# Decoupling the two spins with squares of Cholesky vectors: one N–O π bond and two lone pairs of nitrosyl chloride with its O–N–Cl angle at 80°

Nitrosyl chloride (ClNO, SMILES O=NCl), with its O–N–Cl angle set to 80°. It lies in the xy plane. Bond lengths in Å: O–N 1.16. We keep 6 electrons in 4 localized RHF/6-31G orbitals, and freeze the other 26. Filled in the mean field: 1 = sp(N), 2 = πz(O–N), 3 = p(O). Empty: 4 = πz*(O–N). The exchange integrals (pq|pq) listed below are rounded up, to keep the repulsion positive.

H = Σ h_pq E_pq + ½ Σ (pq|rs) (E_pq E_rs − δ_qr E_ps), where E_pq = a†_p↑ a_q↑ + a†_p↓ a_q↓. It is defined by these rounded integrals, in units of 10 millihartree, with h_pq = h_qp and (pq|rs) = (qp|rs) = (rs|pq). Any others are zero.
h11 = −320, h22 = −328, h33 = −325, h44 = −300, h13 = 6, h24 = −8
(11|11) = 80, (11|22) = 47, (11|33) = 34, (11|44) = 55, (22|22) = 58, (22|33) = 57, (22|44) = 58, (33|33) = 81, (33|44) = 54, (44|44) = 61
(12|12) = 5, (14|14) = 8, (23|23) = 3, (24|24) = 20, (34|34) = 2
(11|24) = −17, (22|24) = 4, (33|24) = 17, (44|24) = −1
(12|14) = −5, (23|34) = 2

Proved bounds are rounded outwards, and the gaps between them come from the printed numbers. Means, estimates and other approximate numbers below are rounded one at a time, so a list of them can miss its exact total in the last digit, and one that shows as zero may just be small. The bounds and gains that are used to compare choices come from unrounded coefficients, so a proof with rounded ones can differ from them. Choices that are combined are tuned again together, so their gains do not simply add.

The aim is to bound the lowest energy E of 6 electrons from below. Every level has a state with three electrons of each spin. One spin then has 4 states, against 16 for both together. So the plan is to pay for the repulsion between opposite spins with squares, and to solve what is left for each spin exactly.

## A trial state

H is small enough to diagonalize numerically, so we use the ground state and its energy to choose a short trial state, allowing up to seven configurations and 26 determinants in all. For an upper bound, mix these configurations, where |2220⟩ means a†_1↑ a†_1↓ a†_2↑ a†_2↓ a†_3↑ a†_3↓ acting on the vacuum, and so on:
φ1 = |2220⟩
φ2 = |2022⟩
φ3 = |0222⟩
The determinant |2220⟩ has the energy −2·320 − 2·328 − 2·325 + 80 + 58 + 81 + 4·47 + 4·34 + 4·57 − 2·5 − 2·3 = −1191. By the Slater–Condon rules, the lower triangle of ⟨φi|H + 1191|φj⟩ is
φ1: 0
φ2: 20, 75
φ3: 8, 5, 111
Take ψ = 20 φ1 − 5 φ2 − φ3. Then ⟨ψ|H + 1191|ψ⟩ = −2284 and ⟨ψ|ψ⟩ = 426, so E ≤ −1191 − 2284/426 ≤ −1196.36.

## The repulsion between the spins

For one spin, let δn1 be the occupation of orbital 1 less its value in φ1, let T12 = a†_1 a_2 + a†_2 a_1, and so on, and let X_pq be δn_p for p = q and T_pq for p < q. Then
H = −495 + H↑ + H↓ + C, with C = Σ (pq|rs) X_pq↑ X_rs↓.
Here H↑ has all the terms that act only on up electrons, along with the mean field of the down electrons in φ1, and likewise H↓. Eliminate δn4, since the δn add up to zero, and factorize C by Cholesky's method, each time taking the largest remaining diagonal element among the T that excite φ1. With the vectors rounded, and their weights lowered to keep the rest positive,
C = 19.9 L1↑ L1↓ + 7.9 L2↑ L2↓ + 1.9 L3↑ L3↓ + C′
L1 = T24 − 0.8 δn1 + 0.25 δn2 + 0.9 δn3
L2 = T14 − 0.63 T12
L3 = T34 + T23
Exact elimination shows that the matrix of C′ is positive too, so C′ is a sum of more such terms.

## The plain squares

The square (L↑ + L↓)² shows that L↑ L↓ ≥ −½ L↑² − ½ L↓². Using this for every term cancels the repulsion within each spin too, and leaves each spin the one-electron operator
F = −363 − 44.5 δn1 − 47 δn2 − 24 δn3 − 11.5 δn4 + 6 T13
Its lowest eigenvalue, rounded down and checked in exact arithmetic, gives Onsager's bound, E ≥ −495 − 2·363 = −1221, which is about 24.64 below the upper bound. In φ1, each T_ia from a filled to an empty orbital has ⟨T_ia²⟩ = 1, so these squares have the mean Σ (ia|ia) = 8 + 20 + 2 = 30.

## Squares that nearly vanish

Let A be the anti-Hermitian partner of L, with a†_i a_a − a†_a a_i in place of each such T_ia, and no other terms. Then L + A annihilates φ1. For any w > 0 and any y,
w |L↑ + y A↑ + L↓/4w|² = ½ L↑ L↓ + w |L↑ + y A↑|² + L↓²/16w,
where |B|² = B†B, and the same square with the spins exchanged pays for the other half. The plain square has w = ¼ and y = 0. With y near 1, a larger w lowers φ1 less, but lowers the state that L excites more. Suppose that L has the weight K, and that the state excited by its first T lies Δ above φ1 in F. If nothing else mattered, the best values would be w = √(Δ² + K²)/4K and y = Δ/√(Δ² + K²), and would raise the bound by K + Δ − √(Δ² + K²).

That estimate takes each vector alone, and ignores all other states and terms. The last column is what each really adds to those above it, with every w and y tuned (computed, not proved).

| vector | K | Δ | estimated w | estimated gain | computed gain |
| --- | --- | --- | --- | --- | --- |
| L1 | 19.9 | 35.5 | 0.5 | 14.70 | 13.23 |
| L2 | 7.9 | 33 | 1.1 | 6.97 | 5.42 |
| L3 | 1.9 | 12.5 | 1.7 | 1.76 | 0.01 |

Treat L1 and L2, and keep the plain squares for the rest. Each spin is then left with the matrix F − Σ K (w |L + y A|² + L²/16w − ½ L²). Rounding can spoil the best w and y, so for a proof we tune them three times, with different safety margins, and keep the best rounded set.
Tuning gives (w, y) = (0.38, 0.97) for L1 and (w, y) = (0.4, 0.83) for L2. With one spin's occupations written in a row, the diagonal elements of its matrix are then about
1110: −353.7, 1101: −351.2, 1011: −350.4, 0111: −338.6
Its lowest eigenvector has a weight of about 0.99 on the mean field, and its lowest eigenvalue is at least −353.73. So E ≥ −495 − 2·353.73 = −1202.46.

The lower bound is at most 6.10 below the upper bound. Evaluating each nonnegative part in ψ shows where that slack lies.

| part | slack |
| --- | --- |
| the squares for L1 | 0.86 |
| the squares for L2 | 2.09 |
| the plain squares for the rest of C | 2.64 |
| each spin's matrix, above its lowest eigenvalue | 0.51 |

## Recentring

Each spin can now move away from the mean field without paying for the repulsion between the two spins' displacements. To make it pay, measure each X from a new centre x. Then
C = Σ (pq|rs) [(X↑ − x)_pq (X↓ − x)_rs + x_pq (X↑ + X↓ − x)_rs].
Treat the first term as before, with the same A, and give each spin its own linear term and half of the constant. The best centres are the means of the X in the lowest state, or mixture of states, that results.

In the present eigenvector, the largest means are about −0.01 for δn2, 0.01 for δn4 and 0.14 for T24. With every vector treated, and the centres tuned to suit, going back to the plain square would lose about 0.89 for L3 (computed, not proved). So treat L3 too. For that choice, a numerical search leads to the centres −0.04 for δn1, −0.04 for δn2, −0.12 for δn3, 0.2 for δn4 and 0.09 for T24.
Tuning gives (w, y) = (0.45, 0.88) for L1, (w, y) = (0.52, 0.94) for L2 and (w, y) = (0.32, 0.65) for L3. With one spin's occupations written in a row, the diagonal elements of its matrix are then about
1110: −352.8, 1101: −349.1, 1011: −352.5, 0111: −342.7
Its lowest eigenvector has a weight of about 1.00 on the mean field, and its lowest eigenvalue is at least −352.76. So E ≥ −495 − 2·352.76 = −1200.52.

The lower bound is at most 4.16 below the upper bound. Evaluating each nonnegative part in ψ shows where that slack lies.

| part | slack |
| --- | --- |
| the squares for L1 | 0.36 |
| the squares for L2 | 1.46 |
| the squares for L3 | 0.95 |
| the plain squares for the rest of C | 1.30 |
| each spin's matrix, above its lowest eigenvalue | 0.09 |

## Result

So −1200.52 ≤ E ≤ −1196.36 is proved for this Hamiltonian. The window is 4.16 wide (about 42 millihartree), against the 5.36 by which the upper bound lies below the mean-field determinant. Diagonalizing in floating point gives E ≈ −1196.40, which isn't part of the proof.

# The same method for one N–O π bond and two lone pairs of nitrosyl chloride with its O–N–Cl angle at 140°

Nitrosyl chloride (ClNO, SMILES O=NCl), with its O–N–Cl angle set to 140°. It lies in the xy plane. Bond lengths in Å: O–N 1.16. We keep 6 electrons in 4 localized RHF/6-31G orbitals, and freeze the other 26. Filled in the mean field: 1 = sp(N), 2 = πz(O–N), 3 = p(O). Empty: 4 = πz*(O–N). The exchange integrals (pq|pq) listed below are rounded up, to keep the repulsion positive.

H = Σ h_pq E_pq + ½ Σ (pq|rs) (E_pq E_rs − δ_qr E_ps), where E_pq = a†_p↑ a_q↑ + a†_p↓ a_q↓. It is defined by these rounded integrals, in units of 10 millihartree, with h_pq = h_qp and (pq|rs) = (qp|rs) = (rs|pq). Any others are zero.
h11 = −319, h22 = −328, h33 = −322, h44 = −294, h13 = −12, h24 = −7
(11|11) = 83, (11|22) = 46, (11|33) = 35, (11|44) = 56, (22|22) = 59, (22|33) = 57, (22|44) = 57, (33|33) = 75, (33|44) = 52, (44|44) = 60
(12|12) = 4, (13|13) = 1, (14|14) = 7, (23|23) = 3, (24|24) = 19, (34|34) = 2
(11|13) = 1, (11|24) = −16, (22|24) = 6, (33|24) = 15, (44|24) = −2
(12|14) = −5, (23|34) = 2

The aim is to bound the lowest energy E of 6 electrons from below. Every level has a state with three electrons of each spin. One spin then has 4 states, against 16 for both together.

## A trial state

H is small enough to diagonalize numerically, so we use the ground state and its energy to choose a short trial state, allowing up to seven configurations and 26 determinants in all. For an upper bound, mix these configurations, where |2↑2↓⟩ means a†_1↑ a†_1↓ a†_2↑ a†_3↑ a†_3↓ a†_4↓ acting on the vacuum, and so on:
φ1 = |2220⟩
φ2 = |2022⟩
φ3 = |0222⟩
φ4 = |2↑2↓⟩ − |2↓2↑⟩
The determinant |2220⟩ has the energy −2·319 − 2·328 − 2·322 + 83 + 59 + 75 + 4·46 + 4·35 + 4·57 − 2·4 − 2·1 − 2·3 = −1185. By the Slater–Condon rules, the lower triangle of ⟨φi|H + 1185|φj⟩ is
φ1: 0
φ2: 19, 85
φ3: 7, 4, 107
φ4: 0, −16, 10, 118
Take ψ = 50 φ1 − 11 φ2 − 3 φ3 − φ4. Then ⟨ψ|H + 1185|ψ⟩ = −11662 and ⟨ψ|ψ⟩ = 2632, so E ≤ −1185 − 11662/2632 ≤ −1189.43.

## The repulsion between the spins

For one spin, let δn1 be the occupation of orbital 1 less its value in φ1, let T12 = a†_1 a_2 + a†_2 a_1, and so on, and let X_pq be δn_p for p = q and T_pq for p < q. Then
H = −493 + H↑ + H↓ + C, with C = Σ (pq|rs) X_pq↑ X_rs↓.
Eliminate δn4, since the δn add up to zero, and factorize C by Cholesky's method, each time taking the largest remaining diagonal element among the T that excite φ1. With the vectors rounded, and their weights lowered to keep the rest positive,
C = 18.9 L1↑ L1↓ + 6.9 L2↑ L2↓ + 1.9 L3↑ L3↓ + C′
L1 = T24 − 0.74 δn1 + 0.42 δn2 + 0.89 δn3
L2 = T14 − 0.71 T12
L3 = T34 + T23
Exact elimination shows that the matrix of C′ is positive too, so C′ is a sum of more such terms.

## The plain squares

The square (L↑ + L↓)² shows that L↑ L↓ ≥ −½ L↑² − ½ L↓². Using this for every term cancels the repulsion within each spin too, and leaves each spin the one-electron operator
F = −360 − 38.5 δn1 − 46.5 δn2 − 28.5 δn3 − 8 δn4 − 10.5 T13 + 2.5 T24
Its lowest eigenvalue, rounded down and checked in exact arithmetic, gives Onsager's bound, E ≥ −493 − 2·360.17 = −1213.34, which is about 23.91 below the upper bound. In φ1, each T_ia from a filled to an empty orbital has ⟨T_ia²⟩ = 1, so these squares have the mean Σ (ia|ia) = 7 + 19 + 2 = 28.

## Squares that nearly vanish

The last column is what each really adds to those above it, with every w and y tuned (computed, not proved).

| vector | K | Δ | estimated w | estimated gain | computed gain |
| --- | --- | --- | --- | --- | --- |
| L1 | 18.9 | 38.5 | 0.6 | 14.51 | 14.75 |
| L2 | 6.9 | 30.5 | 1.1 | 6.13 | 3.41 |
| L3 | 1.9 | 20.5 | 2.7 | 1.81 | 1.25 |

Treat L1, L2 and L3, and keep the plain squares for the rest.
Tuning gives (w, y) = (0.46, 0.99) for L1, (w, y) = (0.39, 0.68) for L2 and (w, y) = (0.35, 0.9) for L3. With one spin's occupations written in a row, the diagonal elements of its matrix are then about
1110: −350.4, 1101: −342.8, 1011: −349.6, 0111: −335.9
Its lowest eigenvector has a weight of about 0.97 on the mean field, and its lowest eigenvalue is at least −350.48. So E ≥ −493 − 2·350.48 = −1193.96.

The lower bound is at most 4.53 below the upper bound.

| part | slack |
| --- | --- |
| the squares for L1 | 0.78 |
| the squares for L2 | 2.12 |
| the squares for L3 | 0.77 |
| the plain squares for the rest of C | 0.63 |
| each spin's matrix, above its lowest eigenvalue | 0.24 |
| rounding of the total and of the rows above | −0.01 |

## Recentring

Each spin can now move away from the mean field without paying for the repulsion between the two spins' displacements. To make it pay, measure each X from a new centre x.

In the present eigenvector, the largest means are about −0.03 for δn2, 0.03 for δn4 and −0.34 for T24. A numerical search leads to the centres −0.06 for δn1, −0.04 for δn2, −0.07 for δn3, 0.17 for δn4, 0.13 for T13 and 0.02 for T24.
Tuning gives (w, y) = (0.49, 0.93) for L1, (w, y) = (0.46, 0.83) for L2 and (w, y) = (0.4, 0.88) for L3. With one spin's occupations written in a row, the diagonal elements of its matrix are then about
1110: −350.1, 1101: −340.8, 1011: −349.6, 0111: −337.7
Its lowest eigenvector has a weight of about 1.00 on the mean field, and its lowest eigenvalue is at least −350.1. So E ≥ −493 − 2·350.1 = −1193.2.

The lower bound is at most 3.77 below the upper bound.

| part | slack |
| --- | --- |
| the squares for L1 | 0.52 |
| the squares for L2 | 1.50 |
| the squares for L3 | 0.71 |
| the plain squares for the rest of C | 0.90 |
| each spin's matrix, above its lowest eigenvalue | 0.14 |

## Result

So −1193.20 ≤ E ≤ −1189.43 is proved for this Hamiltonian. The window is 3.77 wide (about 38 millihartree), against the 4.43 by which the upper bound lies below the mean-field determinant. Diagonalizing in floating point gives E ≈ −1189.49, which isn't part of the proof.

# The same method for one B–O σ bond and one O–H σ bond of the molecule CB(O)O with its O4–H9 bond stretched to 1.50 Å

The molecule CH₅BO₂ (SMILES CB(O)O, with its heavy atoms numbered from the left), with its O4–H9 bond stretched from 0.96 to 1.50 Å. Bond lengths in Å: B–O4 1.37. We keep 4 electrons in 4 localized RHF/cc-pVDZ orbitals, and freeze the other 28. Filled in the mean field: 1 = σ(B–O4), 2 = σ(O4–H9). Empty: 3 = σ*(O4–H9), 4 = σ*(B–O4). The exchange integrals (pq|pq) listed below are rounded up, to keep the repulsion positive.

H = Σ h_pq E_pq + ½ Σ (pq|rs) (E_pq E_rs − δ_qr E_ps), where E_pq = a†_p↑ a_q↑ + a†_p↓ a_q↓. It is defined by these rounded integrals, in units of 5 millihartree, with h_pq = h_qp and (pq|rs) = (qp|rs) = (rs|pq). Any others are zero.
h11 = −603, h22 = −441, h33 = −335, h44 = −256, h12 = −27, h13 = −8, h14 = 69, h23 = −85, h34 = 7
(11|11) = 178, (11|22) = 108, (11|33) = 93, (11|44) = 130, (22|22) = 119, (22|33) = 112, (22|44) = 83, (33|33) = 119, (33|44) = 73, (44|44) = 113
(12|12) = 11, (13|13) = 7, (14|14) = 28, (23|23) = 38, (24|24) = 4, (34|34) = 3
(11|12) = −2, (11|13) = −2, (11|14) = −30, (11|23) = 39, (11|24) = −1, (11|34) = 4, (22|12) = 8, (22|13) = 5, (22|14) = −21, (22|23) = 15, (22|24) = 1, (22|34) = 1, (33|12) = 6, (33|13) = 4, (33|14) = −18, (33|23) = −1, (33|24) = 1, (33|34) = 2, (44|12) = −4, (44|13) = −2, (44|14) = −10, (44|23) = 26, (44|24) = −2, (44|34) = 3
(12|13) = 8, (12|14) = −2, (12|24) = −3, (12|34) = −4, (13|24) = −3, (13|34) = −3, (14|23) = −14, (14|24) = −3, (14|34) = −2, (23|34) = 1, (24|34) = 2

The aim is to bound the lowest energy E of 4 electrons from below. Every level has a state with two electrons of each spin. One spin then has 6 states, against 36 for both together.

## A trial state

H is small enough to diagonalize numerically, so we use the ground state and its energy to choose a short trial state, allowing up to seven configurations and 26 determinants in all. For an upper bound, mix these configurations, where |2↑↓0⟩ means a†_1↑ a†_1↓ a†_2↑ a†_3↓ acting on the vacuum, and so on:
φ1 = |2200⟩
φ2 = |2020⟩
φ3 = |0202⟩
φ4 = |↑↑↓↓⟩ − 2|↑↓↑↓⟩ + |↑↓↓↑⟩ + |↓↑↑↓⟩ − 2|↓↑↓↑⟩ + |↓↓↑↑⟩
φ5 = |2↑↓0⟩ − |2↓↑0⟩
φ6 = |0022⟩
φ7 = |↑↓20⟩ − |↓↑20⟩
The determinant |2200⟩ has the energy −2·603 − 2·441 + 178 + 119 + 4·108 − 2·11 = −1381. By the Slater–Condon rules, the lower triangle of ⟨φi|H + 1381|φj⟩ is
φ1: 0
φ2: 38, 160
φ3: 28, 0, 543
φ4: −84, −60, −60, 4488
φ5: 0, −32, 0, 18, 222
φ6: 0, 28, 38, −84, 0, 717
φ7: 0, −34, 0, −84, 2, −6, 540
Take ψ = 200 φ1 − 45 φ2 − 10 φ3 + 3 φ4 − 6 φ5 + 3 φ6 − 2 φ7. Then ⟨ψ|H + 1381|ψ⟩ = −475975 and ⟨ψ|ψ⟩ = 42322, so E ≤ −1381 − 475975/42322 ≤ −1392.24.

## The repulsion between the spins

For one spin, let δn1 be the occupation of orbital 1 less its value in φ1, let T12 = a†_1 a_2 + a†_2 a_1, and so on, and let X_pq be δn_p for p = q and T_pq for p < q. Then
H = −513 + H↑ + H↓ + C, with C = Σ (pq|rs) X_pq↑ X_rs↓.
Eliminate δn4, since the δn add up to zero, and factorize C by Cholesky's method, each time taking the largest remaining diagonal element among the T that excite φ1. With the vectors rounded, and their weights lowered to keep the rest positive,
C = 37.7 L1↑ L1↓ + 22.7 L2↑ L2↓ + 6.9 L3↑ L3↓ + 2.3 L4↑ L4↓ + C′
L1 = T23 + 0.34 δn1 − 0.29 δn2 − 0.71 δn3 − 0.37 T14 + 0.03 T34
L2 = T14 − 0.67 δn1 − 0.66 δn2 − 0.78 δn3 − 0.09 T12 − 0.13 T24 − 0.07 T34
L3 = T13 + δn2 + 0.86 δn3 + 1.14 T12 − 0.43 T24 − 0.43 T34
L4 = T24 − 0.42 δn1 + 1.72 δn2 + 1.39 δn3 + 0.05 T12 − 0.01 T13 − 0.02 T14 + 0.22 T34
Exact elimination shows that the matrix of C′ is positive too, so C′ is a sum of more such terms.

## The plain squares

The square (L↑ + L↓)² shows that L↑ L↓ ≥ −½ L↑² − ½ L↓². Using this for every term cancels the repulsion within each spin too, and leaves each spin the one-electron operator
F = −472.5 − 143 δn1 − 73 δn2 − 8.5 δn3 + 96 δn4 − 16.5 T12 − 2 T13 − 10 T14 + 11 T23 + T24 + 14.5 T34
Its lowest eigenvalue, rounded down and checked in exact arithmetic, gives Onsager's bound, E ≥ −513 − 2·474.88 = −1462.76, which is about 70.52 below the upper bound. In φ1, each T_ia from a filled to an empty orbital has ⟨T_ia²⟩ = 1, so these squares have the mean Σ (ia|ia) = 7 + 28 + 38 + 4 = 77.

## Squares that nearly vanish

The last column is what each really adds to those above it, with every w and y tuned (computed, not proved).

| vector | K | Δ | estimated w | estimated gain | computed gain |
| --- | --- | --- | --- | --- | --- |
| L1 | 37.7 | 64.5 | 0.5 | 27.49 | 25.73 |
| L2 | 22.7 | 239 | 2.6 | 21.62 | 20.05 |
| L3 | 6.9 | 134.5 | 4.9 | 6.72 | 11.66 |
| L4 | 2.3 | 169 | 18.4 | 2.28 | 1.25 |

Treat L1, L2, L3 and L4, and keep the plain squares for the rest.
Tuning gives (w, y) = (0.36, 0.81) for L1, (w, y) = (1.8, 1) for L2, (w, y) = (0.87, 1.44) for L3 and (w, y) = (0.92, 0.88) for L4. With one spin's occupations written in a row, the diagonal elements of its matrix are then about
1100: −445.2, 1010: −433.8, 0110: −382.0, 1001: −341.5, 0101: −397.9, 0011: −416.3
Its lowest eigenvector has a weight of about 0.98 on the mean field, and its lowest eigenvalue is at least −445.78. So E ≥ −513 − 2·445.78 = −1404.56.

The lower bound is at most 12.32 below the upper bound.

| part | slack |
| --- | --- |
| the squares for L1 | 3.40 |
| the squares for L2 | 0.88 |
| the squares for L3 | 3.99 |
| the squares for L4 | 0.41 |
| the plain squares for the rest of C | 1.34 |
| each spin's matrix, above its lowest eigenvalue | 2.30 |

## Recentring

Each spin can now move away from the mean field without paying for the repulsion between the two spins' displacements. To make it pay, measure each X from a new centre x.

In the present eigenvector, the largest means are about 0.14 for T14, −0.10 for T23 and −0.08 for T24. A numerical search leads to the centres −0.01 for δn1, −0.1 for δn2, 0.1 for δn3, 0.01 for δn4, 0.04 for T12, −0.01 for T13, 0.01 for T14, −0.01 for T24 and −0.02 for T34.
Tuning gives (w, y) = (0.43, 0.79) for L1, (w, y) = (1.67, 0.99) for L2, (w, y) = (0.64, 1.1) for L3 and (w, y) = (1.09, 0.98) for L4. With one spin's occupations written in a row, the diagonal elements of its matrix are then about
1100: −443.4, 1010: −435.6, 0110: −359.7, 1001: −337.2, 0101: −379.6, 0011: −388.6
Its lowest eigenvector has a weight of about 1.00 on the mean field, and its lowest eigenvalue is at least −443.46. So E ≥ −513 − 2·443.46 = −1399.92.

The lower bound is at most 7.68 below the upper bound.

| part | slack |
| --- | --- |
| the squares for L1 | 1.96 |
| the squares for L2 | 0.90 |
| the squares for L3 | 2.16 |
| the squares for L4 | 0.33 |
| the plain squares for the rest of C | 1.33 |
| each spin's matrix, above its lowest eigenvalue | 0.99 |
| rounding of the total and of the rows above | 0.01 |

## Result

So −1399.92 ≤ E ≤ −1392.24 is proved for this Hamiltonian. The window is 7.68 wide (about 38 millihartree), against the 11.24 by which the upper bound lies below the mean-field determinant. Diagonalizing in floating point gives E ≈ −1392.49, which isn't part of the proof.